A Delsarte–Yudin test of the harmonic frame {0, 1, 2, 4, 5} modulo 8 as a ground state of 1/r⁶ on ℂP⁴

N = 8 pure states of a system with 5 levels act as classical particles. Unit vectors x and y have the distance r = √(1 − |⟨x,y⟩|²). The energy E sums 1/r⁶ over all 28 pairs, and E₀ is its minimum. The candidate is the states with amplitudes ω^(ja)/√5, where ω = exp(2πi/8), a runs over 0, 1, 2, 4, 5, and j = 0, …, 7.

Bounds are rounded outwards (lower ones down, upper ones up). Unlike other decimals, differences from a bound (also as percentages) use its printed value.

Among the a, the differences 1, 2, …, 4 modulo 8 occur 3, 2, 3, 4 times. So |Σ ω^(ja)|² = 1, 5, 1, 1 for j = 1, …, 4, and dividing by 25 gives the squared overlaps.

With t = |⟨x,y⟩|², a pair has f(t) = 1/(1 − t)³. The zonal polynomials of ℂP⁴ are P₁ = (5t − 1)/4, P₂ = (21t² − 12t + 1)/10, P₃ = (84t³ − 84t² + 21t − 1)/20, … Decimals are calculated from unrounded values, and then rounded.
t | partners n | f | P₁ | P₂ | P₃
1/25 | 5 | 15625/13824 | −1/5 | 173/3125 | −1129/78125
1/5 | 2 | 125/64 | 0 | −7/125 | 16/625
So E/N = ½ Σ n f = 132125/27648. The candidate's structure factors S_k = 1 + Σ n P_k are S₁ = 0, S₂ = 728/625, S₃ = 15296/15625, so it's a 1-design. Any configuration's S_k are sums of squares, and for h = Σ c_k P_k,
2E/N = 8c₀ − h(1) + Σ n (f − h) + Σ_(k≥1) c_k S_k.
A bound needs h ≤ f and c₁, c₂, … ≥ 0.

Interpolating f at its own 1/25, 1/25, 1/5, 1/5 gives Newton coefficients 15625/13824, 390625/110592, 10.067, 22.297, and h = 2.5138 + 9.9767 P₁ + 12.438 P₂ + 5.3087 P₃. It proves E₀/N ≥ −5.064, and misses the candidate by (c₂S₂ + c₃S₃)/2 ≈ 9.84.

With S₁ = 0 the 7 partners have the mean t = 3/35, so Jensen's inequality suggests a tangent there. At t = 3/35, f = 42875/32768 and f′ = 4.2933, so the tangent is h = 471625/262144 + (900375/262144) P₁. The slack f − h = (1225/1048576)(t − 3/35)²(6939 − 9590t + 3675t²)/(1 − t)³ is nonnegative on [0, 1). Hence E₀/N ≥ (8c₀ − h(1))/2 = (8 × 471625/262144 − 42875/8192)/2, and
4.579 ≤ E₀/N ≤ 4.779.

These bounds differ by 0.200, which is 4.2% of the upper bound. Of the slack, 22.7% comes from t = 1/25 and 77.3% from t = 1/5. The candidate is not a ground state: numerical descent reaches a verified E/N ≤ 4.588, which is below the candidate's E/N by 0.191, or 96% of the gap. So 4.579 ≤ E₀/N ≤ 4.588.